Which of these steps are valid? Checking proposed lower bounds for the ²D energy of Y³²⁺

In Y³²⁺, N = 7 electrons move around a fixed nucleus of charge Z = 39. In atomic units their nonrelativistic Hamiltonian is H = Σ h_i + Σ 1/r_ij, with h = −½∇² − Z/r and the second sum over the 21 pairs. We bound E, the lowest energy with total spin S = 1/2, orbital angular momentum L = 2 and even parity, in the continuum and not just in a basis set. H conserves those and the z components of S and L, so we fix them all. States and levels of H always mean those of this sector. Working is shown rounded, but the final bounds have been verified in interval arithmetic from the exact integrals. Bounds on E are rounded outwards, and other bounds may be too. Some working uses unrounded values, so its last digits may not match, and a number printed as zero may only be small.

Shells and pairs
The levels of h are −Z²/2n², which is −760.5 for the K shell (1s) and −190.125 for the L shell (2s and 2p). Call everything orthogonal to them external, or X. There h ≥ −Z²/18 = −84.5. The lowest occupation of the shells is K²L⁵, with a one-electron energy of −(13/8)Z² = −2471.625. Its only ²D term comes from the configuration 1s² 2s 2p⁴. Call it Φ. Here are the hydrogenic pair states, with the mean number of pairs that Φ has in each.
pair | number | ⟨r₁₂⟩ | ⟨1/r₁₂⟩
1s² ¹S | 1 | 0.05609 | 24.38
1s2s ¹S | 1/2 | 0.1582 | 9.041
1s2s ³S | 3/2 | 0.1606 | 7.329
1s2p ¹P° | 2 | 0.1310 | 10.13
1s2p ³P° | 6 | 0.1380 | 8.803
2s² ¹S | 0 | 0.2170 | 5.865
2s2p ¹P° | 1 | 0.1725 | 7.465
2s2p ³P° | 3 | 0.2284 | 5.180
2p² ¹S | 1/3 | 0.1752 | 8.455
2p² ³P | 3 | 0.1851 | 6.398
2p² ¹D | 8/3 | 0.1811 | 7.221
The pairs 2s² ¹S and 2p² ¹S have the same symmetry. The element between them is 0.04840 for r₁₂.

The upper bound
Summed over the pairs, the repulsion is 24.38 + (1/2)·9.041 + (3/2)·7.329 + 2·10.13 + 6·8.803 + 7.465 + 3·5.180 + (1/3)·8.455 + 3·6.398 + (8/3)·7.221 = 177.3, so the hydrogenic state has the energy −2294.4. With Z − q in place of Z in its orbitals, it has −(13/8)(Z² − q²) + 4.545(Z − q). That is least at q = 1.40, and gives E ≤ −2297.5. Hydrogenic orbitals with the separate charges 38.6 for 1s, 37.2 for 2s and 36 for 2p, made orthogonal in order of n, give E ≤ −2299.6.

A valid lower bound to start from
Bazley's inequality says that 1/r₁₂ ≥ Π(Π r₁₂ Π)⁻¹Π for any projector Π on pair states. For each pair we may choose Π according to where the other electrons are, since that commutes with everything that acts on the pair. Take Π to project on the KK, KL or LL pair states, whichever makes the number of K electrons 2. The resulting Hamiltonian conserves the occupation of the shells. With two K electrons, each pair within the K and L shells keeps a repulsion of 1/⟨r₁₂⟩. The exception is 2s² ¹S with 2p² ¹S, whose 2 × 2 matrix has to be inverted. That gives them 4.910 and 6.083, with −1.357 between them. All other pairs keep nothing.

Φ keeps a repulsion of 17.83 + (1/2)·6.320 + (3/2)·6.228 + 2·7.635 + 6·7.247 + 5.798 + 3·4.379 + (1/3)·6.083 + 3·5.403 + (8/3)·5.521 = 141.0, which gives an energy of −2330.6. Each other occupation that occurs in the sector has a floor under its energy.
occupation | one-electron energy ≥ | lowest term | repulsion kept | floor
K²L⁴X | −2366.0 | 1s² 2s² 2p² with 1s² 2p⁴ ³P | 101.4 | −2264.6
K²L³X² | −2260.4 | 1s² 2s² 2p with 1s² 2p³ ²P° | 71.7 | −2188.7
Of the remaining occupations that symmetry doesn't rule out, K²L²X³ has the lowest floor, −2107.3.
So −2330.7 ≤ E ≤ −2299.6. Here, as exercises, are some proposals for other steps that a proof might take. We set them knowing the answers, and any of them may be wrong on purpose. An operator inequality has to hold in every state, so one test function can refute it, but only an argument can confirm it.

Proposal 1
Raise the floor under external d electrons. Count the d orbitals χ with radial part r² exp(−11r) along with the K and L shells. Then every d orbital orthogonal to all of these has ⟨h⟩ ≥ −47.5.
Check: χ has the weight 0.952 in 3d, at −84.5, and 0.041 in 4d, at −47.5. The combination of those two that is orthogonal to χ has ⟨h⟩ = −(0.041·84.5 + 0.952·47.5)/0.993 = −49.0. So the step is false. In the other direction, an orbital orthogonal to χ has a weight of at most 1 − 0.952 in 3d, and the rest is at −47.5 or above. So ⟨h⟩ ≥ −49.3 is valid.

Proposal 2
Keep part of the repulsion in all the other pair states too. With ψ = 1s2p ³P°, V = 1/r₁₂ and Q = 1 − |ψ⟩⟨ψ|, use V ≥ 6.31|ψ⟩⟨ψ| + 0.5QVQ.
Check: Bazley's loss Δ = 8.803 − 1/0.1380 = 1.56 is a Schur complement: it is what the coupling QVψ costs when all of QVQ is there to resist it. With only 0.5 of QVQ left, the cost is Δ/0.5 = 3.11, and it is reached by f = [1 + c(r₁₂ − ⟨r₁₂⟩)]ψ with c = 1/(0.5⟨r₁₂⟩) = 14.5. So ψ can keep up to 5.691, and the step is false.

Proposal 3
By the Pauli principle, the pair state 2p² ¹S holds at most 1 pair.
Check: Φ has 1/3. But pairs aren't fermions. That state is an equal sum over three pairs of spin orbitals, and each of those acts as a quasi-spin ½, up if it is full and down if it is empty. The number of pairs in the state is S₊S₋/3 = (S + M)(S − M + 1)/3. The most is at S = 3/2 and M = 1/2, which is 2p⁴ ¹S, with 2·2/3 = 4/3. So the step is false.

Proposal 4
For the pair state ψ = 1s2p ¹P°, use 1/r₁₂ ≥ w|ψ⟩⟨ψ| with w = ⟨1/r₁₂⟩⟨r₁₂⟩²/⟨r₁₂²⟩.
Check: Here w = 10.13·0.1310²/0.02097 = 8.29. The sharpest test is the function f = r₁₂ψ, for which the left side is ⟨f|1/r₁₂|f⟩ = ⟨r₁₂⟩ = 0.131 and the right side is w⟨r₁₂⟩² = 0.142. So the step is false. The most that ψ can keep this way is 1/0.1310 = 7.63.

Proposal 5
Use Onsager's inequality, Σ 1/r_ij ≥ Σ (w∗σ)(r_i) − ½∫σ(w∗σ) − Nw(0)/2 for any charge σ, with w(r) = 1/max(r, 0.095).
Check: This w is at most 1/r. The argument also needs the w-energy of the electrons minus σ to be nonnegative, so the Fourier transform of w must be nonnegative. This w is the potential of a charged sphere, with the transform (4π/k²) sin(0.095k)/(0.095k). That is negative at k = 47, so the argument is false.

Proposal 6
Suppose that an outer electron feels the screening potential 3/(r + 0.058). Make its levels exactly solvable, with 3/(r + 0.058) ≥ 2.4/r − 0.014/r².
Check: Multiplied by r²(r + 0.058), this says that 0.600r² − 0.125r + 0.000812 ≥ 0. That needs 0.125 to be at most 2√(0.600·0.000812) = 0.0441. So the step is false. At r = 0.104 the two sides are 18.5 and 21.7.

Proposal 7
Let each K electron screen the others like a point charge of 0.9. That is, for a pair with exactly one electron in the 1s orbital, take the mean of 1/r₁₂ to be at least 0.9 times the other electron's mean of 1/r.
Check: An L electron has ⟨1/r⟩ = Z/4. So the KL pairs of Φ would need a repulsion of at least 87.8, and have (1/2)·9.041 + (3/2)·7.329 + 2·10.13 + 6·8.803 = 88.6. So it holds in Φ. But it is false as an inequality, since an electron close to the nucleus has any large 1/r, while the potential of the 1s cloud never exceeds 39.